Order of two Bloch levels at R in a simple cubic lattice with space group Pm3̄

A particle in the infinite continuum has H = −∇² + V, with

V = 2 C₁ + 0.4 C₂
C₁ = cos x cos y cos z
C₂ = cos(2x + y) + cos(2x − y) + cyclic

Lengths are in units of a/2π and energies of (2πħ/a)²/2m, for a cube of side a. Reciprocal vectors G = (h, j, l) have integer entries, and |G|² = h² + j² + l².

At Bloch vector k = (1/2, 1/2, 1/2), sector A is even under (x, y, z) → (x, y, −z) and (x, −y, z), and odd under (−x, y, z). Sector B is even under (x, y, −z), and odd under (−x, y, z) and (x, −y, z). Bound their lowest levels, E_A and E_B, and Δ = E_B − E_A. “+ cyclic” adds the two images, under x → y → z → x, of all the terms before it in its sum.

Bounds are rounded outwards (lower ones down, upper ones up), and each term in a sum's upper bound is rounded up. Percentages, and bounds on Δ for this V, come from the printed numbers.

Term by term, V ≥ v = −(2×1 + 0.4×6) = −4.4.

Sector A has symmetrized waves of kinetic energy 0.75, 2.75, 2.75, …, of which 14 are needed.

function | kinetic energy t | mean square
f₁ = sin(x/2) cos(y/2) cos(z/2) | 0.75 | 1/8
f₂ = sin(3x/2) cos(y/2) cos(z/2) | 2.75 | 1/8
f₃ = sin(x/2) cos(3y/2) cos(z/2) | 2.75 | 1/8
f₄ = sin(x/2) cos(y/2) cos(3z/2) | 2.75 | 1/8
f₅ = sin(3x/2) cos(3y/2) cos(z/2) | 4.75 | 1/8
f₆ = sin(3x/2) cos(y/2) cos(3z/2) | 4.75 | 1/8
f₇ = sin(x/2) cos(3y/2) cos(3z/2) | 4.75 | 1/8
f₈ = sin(5x/2) cos(y/2) cos(z/2) | 6.75 | 1/8
f₉ = sin(3x/2) cos(3y/2) cos(3z/2) | 6.75 | 1/8
f₁₀ = sin(x/2) cos(5y/2) cos(z/2) | 6.75 | 1/8
f₁₁ = sin(x/2) cos(y/2) cos(5z/2) | 6.75 | 1/8
f₁₂ = sin(5x/2) cos(3y/2) cos(z/2) | 8.75 | 1/8
f₁₃ = sin(3x/2) cos(y/2) cos(5z/2) | 8.75 | 1/8
f₁₄ = sin(x/2) cos(5y/2) cos(3z/2) | 8.75 | 1/8

C₁f₁ = −(1/8) f₁ + (1/8) f₂ − (1/8) f₃ − (1/8) f₄ + (1/8) f₅ + (1/8) f₆ − (1/8) f₇ + (1/8) f₉
C₂f₁ = −(1/2) f₂ + (1/2) f₃ − (1/2) f₄ − (1/2) f₅ + (1/2) f₆ + (1/2) f₇ + (1/2) f₈ + (1/2) f₁₀ − (1/2) f₁₁ + (1/2) f₁₂ + (1/2) f₁₃ + (1/2) f₁₄
Vf₁ = −0.25 f₁ + 0.05 f₂ − 0.05 f₃ − 0.45 f₄ + 0.05 f₅ + 0.45 f₆ − 0.05 f₇ + 0.2 f₈ + 0.25 f₉ + 0.2 f₁₀ − 0.2 f₁₁ + 0.2 f₁₂ + 0.2 f₁₃ + 0.2 f₁₄

So f₁ has energy θ = 0.75 − 0.25 = 0.5, and squared couplings (after normalization) w₂ = 0.05² = 0.0025, w₃ = 0.05² = 0.0025, w₄ = 0.45² = 0.2025, w₅ = 0.05² = 0.0025, w₆ = 0.45² = 0.2025, w₇ = 0.05² = 0.0025, w₈ = 0.2² = 0.04, w₉ = 0.25² = 0.0625, w₁₀ = 0.2² = 0.04, w₁₁ = 0.2² = 0.04, w₁₂ = 0.2² = 0.04, w₁₃ = 0.2² = 0.04 and w₁₄ = 0.2² = 0.04. W = V − v is nonnegative with mean 4.15 in f₁, so Cauchy–Schwarz gives W ≥ |Wf₁⟩⟨Wf₁|/⟨f₁, Wf₁⟩ (Aronszajn). This rank-one term lifts the lowest level of −∇² + v from −3.65 to at least E, for any E between that and the next level, −1.65, at which Σ w/(t + v − E) ≤ 4.15²/(E + 3.65) − 4.15. At E = −1.7 the left side is 0.2075/0.05 + 0.2075/2.05 + 0.1825/4.05 + 0.12/6.05 ≤ 4.150 + 0.102 + 0.046 + 0.020 = 4.318 and the right is at least 4.682, so E_A ≥ −1.7. V averages 0 in f₄, so f₁ + u f₄ has energy (0.5 − 0.9 u + 2.75 u²)/(1 + u²), and u = 0.19 gives E_A ≤ 0.42.

Sector B starts at t = 0.75, 2.75, 2.75, …, of which 14 are needed.

function | t | mean square
g₁ = sin(x/2) sin(y/2) cos(z/2) | 0.75 | 1/8
g₂ = sin(3x/2) sin(y/2) cos(z/2) | 2.75 | 1/8
g₃ = sin(x/2) sin(3y/2) cos(z/2) | 2.75 | 1/8
g₄ = sin(x/2) sin(y/2) cos(3z/2) | 2.75 | 1/8
g₅ = sin(3x/2) sin(3y/2) cos(z/2) | 4.75 | 1/8
g₆ = sin(3x/2) sin(y/2) cos(3z/2) | 4.75 | 1/8
g₇ = sin(x/2) sin(3y/2) cos(3z/2) | 4.75 | 1/8
g₈ = sin(5x/2) sin(y/2) cos(z/2) | 6.75 | 1/8
g₉ = sin(3x/2) sin(3y/2) cos(3z/2) | 6.75 | 1/8
g₁₀ = sin(x/2) sin(5y/2) cos(z/2) | 6.75 | 1/8
g₁₁ = sin(x/2) sin(y/2) cos(5z/2) | 6.75 | 1/8
g₁₂ = sin(5x/2) sin(3y/2) cos(z/2) | 8.75 | 1/8
g₁₃ = sin(3x/2) sin(y/2) cos(5z/2) | 8.75 | 1/8
g₁₄ = sin(x/2) sin(5y/2) cos(3z/2) | 8.75 | 1/8

C₁g₁ = (1/8) g₁ − (1/8) g₂ − (1/8) g₃ + (1/8) g₄ + (1/8) g₅ − (1/8) g₆ − (1/8) g₇ + (1/8) g₉
C₂g₁ = (1/2) g₂ − (1/2) g₃ − (1/2) g₄ − (1/2) g₅ + (1/2) g₆ − (1/2) g₇ − (1/2) g₈ + (1/2) g₁₀ − (1/2) g₁₁ + (1/2) g₁₂ + (1/2) g₁₃ + (1/2) g₁₄
Vg₁ = 0.25 g₁ − 0.05 g₂ − 0.45 g₃ + 0.05 g₄ + 0.05 g₅ − 0.05 g₆ − 0.45 g₇ − 0.2 g₈ + 0.25 g₉ + 0.2 g₁₀ − 0.2 g₁₁ + 0.2 g₁₂ + 0.2 g₁₃ + 0.2 g₁₄

Here θ = 0.75 + 0.25 = 1, and w₂ = 0.05² = 0.0025, w₃ = 0.45² = 0.2025, w₄ = 0.05² = 0.0025, w₅ = 0.05² = 0.0025, w₆ = 0.05² = 0.0025, w₇ = 0.45² = 0.2025, w₈ = 0.2² = 0.04, w₉ = 0.25² = 0.0625, w₁₀ = 0.2² = 0.04, w₁₁ = 0.2² = 0.04, w₁₂ = 0.2² = 0.04, w₁₃ = 0.2² = 0.04 and w₁₄ = 0.2² = 0.04. Now W has mean 4.65, and E = −1.69 lies between −3.65 and −1.65. The sum is 0.2075/0.04 + 0.2075/2.04 + 0.1825/4.04 + 0.12/6.04 ≤ 5.188 + 0.102 + 0.046 + 0.020 = 5.356, against 4.65²/1.96 − 4.65 ≥ 6.381, so E_B ≥ −1.69. V averages 0 in g₃, so g₁ + u g₃ has energy (1 − 0.9 u + 2.75 u²)/(1 + u²), and u = 0.24 gives E_B ≤ 0.90.

So far −2.11 ≤ Δ ≤ 2.6, which leaves the order open. Now let P project on a sector's n functions of least kinetic energy, listed above or not. Ritz's upper bound ignores the rest. Schur's lower bound keeps the couplings to them, but lowers V to −4.4 among them. Aronszajn's lowers W = V + 4.4 ≥ 0 to WP(PWP)⁻¹PW, and also bounds the second level, which Temple's inequality needs.

sector | n | Ritz (upper) | Schur | Aronszajn | Temple | (upper − best lower)/splitting | time
A | 1 | 0.50 | −1.75 | −1.70 | no bound | 477% | 4 ms
A | 4 | 0.41 | −0.12 | −0.08 | no bound | 106% | 6 ms
A | 11 | 0.335 | 0.304 | 0.305 | 0.265 | 6.5% | 10 ms
A | 26 | 0.32053 | 0.31973 | 0.31974 | 0.31597 | 0.17% | 12 ms
A | 60 | 0.3199706 | 0.3199656 | 0.3199656 | 0.3199126 | 0.0011% | 28 ms
B | 1 | 1.00 | −1.74 | −1.69 | no bound | 584% | 4 ms
B | 4 | 0.89 | 0.01 | 0.07 | no bound | 178% | 5 ms
B | 11 | 0.798 | 0.761 | 0.762 | 0.686 | 7.8% | 5 ms
B | 26 | 0.7819 | 0.7804 | 0.7804 | 0.7711 | 0.33% | 6 ms
B | 60 | 0.7807992 | 0.7807917 | 0.7807918 | 0.7806785 | 0.0016% | 15 ms

Hence 0.4608212 ≤ Δ ≤ 0.4608336, and A is lower. Among all the levels at this k (uncertified), E_A is shared by bands 2 to 4 and E_B is shared by bands 6 to 8.

First-order perturbation theory gives Δ = 0.5. Second order gives 0.5 − 0.2075/2 − 0.2075/4 − 0.1825/6 − 0.12/8 ≈ 0.29896 for A, which is provably too low, by about 4.6% of |Δ|. For B it gives 1 − 0.2075/2 − 0.2075/4 − 0.1825/6 − 0.12/8 ≈ 0.79896, which is provably too high, by about 3.9% of |Δ|.

With λV in place of V, second order predicts Δ ≈ 0.5 λ.

λ | predicted | certified Δ
−1 | −0.500 | [−0.461, −0.460]
0.25 | 0.125 | [0.124, 0.125]
0.5 | 0.250 | [0.244, 0.245]
1 | 0.500 | [0.460, 0.461]
2 | 1.00 | [0.735, 0.736]
4 | 2.00 | [−0.151, −0.150]

By continuity the two levels cross between λ = 2 and 4.